The transverse-field Ising model on a ring of 15 with second-neighbour bonds, at Γ = 4

With Pauli matrices on 15 sites, H = C − Γ Σ Xᵢ and C = Σ J ZᵢZⱼ over 30 bonds:
J = −1 on the path 1–2–…–15, 1–3, 1–14, 1–15, 2–4, 2–15, 3–5, 4–6, 5–7, 6–8, 7–9, 8–10, 9–11, 10–12, 11–13, 12–14, 13–15
Bound the lowest energy E₀.

Bounds are rounded outwards (lower ones down, upper ones up), and the values g(b) are rounded down before they are summed. Errors come from the printed bounds.

C is least, −30, in 2 configurations, such as all up. So −30 − 15×4 = −90 ≤ E₀ ≤ −60, the energy with every X = 1. Give each site half of its bonds' energy, of size at most ½Σ|J|. Xᵢ anticommutes with that, so E₀ ≥ −15×√(4² + 2²) ≥ −67.083.

No off-diagonal element is positive, so E₀ ≥ min Hψ/ψ over configurations, for any ψ > 0 (Barta). Take ψ = r^(C/2) with r = 0.8717. If flipping site i raises C by 2bᵢ, then Hψ/ψ = Σ g(bᵢ) with g(b) = −b/2 − 4×0.8717ᵇ, which is at least −4.31 at b = 4, −4.04 at 2, −4 at 0, −4.265 at −2, −4.928 at −4. The worst configuration at each value of C:
C | configurations | down spins of the worst | Hψ/ψ
−30 | 2 | {} | 15g(4) ≥ −64.65
−22 | 30 | {1} | 10g(4) + 4g(2) + g(−4) ≥ −64.188
−18 | 210 | {1,2} | 9g(4) + 2g(2) + 2g(0) + 2g(−2) ≥ −63.4
−14 | 480 | {1,4} | 7g(4) + 4g(2) + 2g(0) + 2g(−4) ≥ −64.186
−10 | 1980 | {1,2,5} | 6g(4) + 3g(2) + 2g(0) + 3g(−2) + g(−4) ≥ −63.703
−6 | 4360 | {1,4,7} | 4g(4) + 4g(2) + 4g(0) + 3g(−4) ≥ −64.184
−2 | 7920 | {1,4,5,8} | 3g(4) + 4g(2) + 2g(0) + 4g(−2) + 2g(−4) ≥ −64.006
2 | 9870 | {1,4,7,10} | g(4) + 4g(2) + 6g(0) + 4g(−4) ≥ −64.182
6 | 6500 | {1,4,5,8,11} | 4g(2) + 4g(0) + 4g(−2) + 3g(−4) ≥ −64.004
10 | 1386 | {1,4,7,10,13} | 10g(0) + 5g(−4) ≥ −64.64
14 | 30 | {1,2,5,6,9,10,13} | 2g(0) + 12g(−2) + g(−4) ≥ −64.108
So Barta's bound is E₀ ≥ −64.65.

The eigenvector certifies −62.38947 ≤ E₀ ≤ −62.38946. It has mean X ≈ 0.95, and weight ≈ 0.0048 on the 2 minima of C. Optimized Barta and Rayleigh bounds, with sizes counted after symmetry, and errors from that upper end relative to the 2.38946 that it gains below −60:
  log ψ ∝ C (1 parameter): −64.642 (94%) and −62.345 (1.9%)
  a weight per bond (2 parameters): −64.642 (94%) and −62.345 (1.9%)
  + ZᵢZⱼ at distance 2 (4 parameters): −63.373 (41%) and −62.3857 (0.16%)
  + all ZᵢZⱼ (7 parameters): −62.725 (14%) and −62.38860 (0.036%)
  + any function of each bᵢ (9 parameters, 0.1 s): −62.492 (4.3%) and −62.38935 (<0.01%)
Minimizing ⟨H⟩ subject only to ⟨O†O⟩ ≥ 0 needs no enumeration. It gives −62.502 (4.7%; 22 moments) with O spanned by 1 and single Paulis, −62.502 (4.7%; 53 moments) with bond ZZ too and −62.3935 (0.17%; 385 moments, 2 s) with all bond strings.

The two simple lower bounds at other fields, each retuned:
Γ | anticommutation ≥ | r | Barta ≥ | E₀ ≤
0.25 | −30.24 | 0.43 | −30.13 | −30.11
1 | −33.55 | 0.6272 | −32.33 | −31.88
3 | −54.09 | 0.831 | −51.46 | −48.61
10 | −152.98 | 0.949 | −151.67 | −150.81